The lowest energy per electron in the attractive Hubbard model on the kagome lattice

Spin-½ electrons move on an infinite two-dimensional lattice with sites A, B and C in each cell. Each cell's bonds, with the far end's cell offset in brackets, are A–B, A–C, B–C, B–A(1,0), C–A(0,1), B–C(1,−1). Each site has four bonds.

  H = −Σ_bonds t T_ij + Σ_sites U d_i,

with T_ij = Σ_σ (c†_iσ c_jσ + h.c.), n_i = n_i↑ + n_i↓ and d_i = n_i↑ n_i↓. Here t = 1 and U = −8. What is the least x = x_c for which H + xN ≥ 0 at every electron number N? Then −x_c is the infimum of the energy per electron.

Bounds are rounded outwards (lower ones down, upper ones up), and Lanczos's values of Δ up; a tiny safety margin can shift even round values. Percentages come from the printed bounds.

A lower bound on x_c. A pair of energy Δ shows that x_c ≥ −Δ/2. At wave vector k the one-electron levels solve ε³ − (6 + 2 cos k₁ + 2 cos k₂ + 2 cos(k₁ − k₂))ε + 4 + 4 cos k₁ + 4 cos k₂ + 4 cos(k₁ − k₂) = 0. Apply c†_A↑ c†_A↓ + c†_B↑ c†_B↓ + c†_C↑ c†_C↓, summed over the cells R with phase exp(ik·R) at k = (0, 0), to the empty lattice. Lanczos's recursion from this state has the diagonal elements −8, −2, −2, −2.8, −722/385 and squared couplings 16, 8, 10, 6.16. Two vectors give Δ = −5 − √(9 + 16) ≤ −10.0000, and further ones −10.2109, −10.2544 and −10.2601.
A larger basis has every configuration, up to translation, that H reaches in a few steps from a pair within one site. With 135 of them, the lowest Δ is about −10.261 at k = (0, 0), −10.051 at (0, π/2), −9.696 at (0, π), −9.985 at (π/3, −π/3), −9.410 at (2π/3, −2π/3), −9.909 at (2π/3, 2π/3) and −9.701 at (π, π/2). At k = (0, 0) the proved bounds are:
steps | configurations | x_c is at least
1 | 15 | 5.0000
2 | 39 | 5.1054
3 | 81 | 5.1275
4 | 135 | 5.1302
6 | 285 | 5.1308
Going on to 885 configurations adds nothing at this precision.
One electron at k = (0, 0) has energy at most −4.0000, so x_c ≥ 4, which is no better.

An upper bound. Spread the terms of one cell of H + xN over equivalent places in a cluster operator h. The whole is then a positive sum of symmetric copies of h, so if the empty state is lowest in each, it is an exact ground state. The table has the least x for which this was proved, with each type of term's total shared equally and with the shares optimized. All sites are equivalent. Sites are named by position, so B10 is site B of cell (1,0).
row | sites | bonds | equal weights | optimized | excess over 5.1308 | seconds
(a) | A00 B00 | 1 | 6.473 | 6.473 | 26% | <0.1
(b) | A00 B00 C00 | 3 | 6.001 | 6.001 | 17% | <0.1
(c) | A00 B00 C00 A01 | 4 | 6.198 | 5.738 | 12% | 0.1
(d) | A01 B01 C01 C10 A11 | 6 | 5.990 | 5.562 | 8.4% | 0.1
(e) | A01 B01 C01 A02 C10 A11 | 7 | 6.144 | 5.480 | 6.8% | 0.5
(f) | A01 B01 C01 A10 B10 C10 A11 | 9 | 5.951 | 5.401 | 5.3% | 0.9

Row (a), with sites numbered from 1 as listed, has bonds 12. At x = 6.48, take
  h = −6 T_12 − 24(d_1 + d_2)/2 + 19.44(n_1 + n_2)/2.
With 1, 2, … electrons the lowest levels are all positive: about 3.72, 0.02, 11.16, 14.88. So x_c ≤ 6.48. The table's 6.473 has a separate certificate, not shown, with less rounded coefficients.

Row (b) has bonds 12 13 23. At x = 6.01, take
  h = −6(T_12 + T_13 + T_23)/3 − 24(d_1 + d_2 + d_3)/3 + 18.03(n_1 + n_2 + n_3)/3.
The levels are all positive: about 2.01, 0.02, 5.48, 5.79, 12.05, 12.06. So x_c ≤ 6.01. The table's 6.001 has a separate certificate.

Row (d) has bonds 12 13 23 24 25 45. At x = 5.57, take
  h = −6(T_12 + T_23 + T_24 + T_25)/4 − 7.317(d_1 + d_3 + d_4 + d_5)/4 − 16.683 d_2 + 6.021(n_1 + n_3 + n_4 + n_5)/4 + 10.689 n_2.
The levels are all positive: about 0.61, 0.01, 1.09, 0.93, 2.09, 1.92, 3.19, 2.94, 8.45, 9.42. So x_c ≤ 5.57. The table's 5.562 has a separate certificate.

Row (e) has bonds 12 13 23 25 26 34 56. At x = 5.48, take
  h = −1.175 T_12 − 0.387 T_13 − 1.677 T_23 − 2.394(T_25 + T_26)/2 − 0.462 T_34 + 0.095 T_56 − 2.476 d_1 − 14.184 d_2 − 5.314 d_3 + 0.206 d_4 − 2.232(d_5 + d_6)/2 + 1.805 n_1 + 9.026 n_2 + 3.603 n_3 + 0.075 n_4 + 1.931(n_5 + n_6)/2.
The levels are all positive: about 0.0001, 0.0009, 0.06, 0.27, 0.64, 0.84, 1.44, 1.66, 3.07, 3.47, 8.19, 8.88. So x_c ≤ 5.48.

Row (f) is best, and equal weights reach only 5.951. Result: 5.1308 ≤ x_c ≤ 5.401. So no larger complex can lie more than 0.2702 per electron below the best of the trial states. The upper bound comes from row (f), by a separate certificate that is not shown.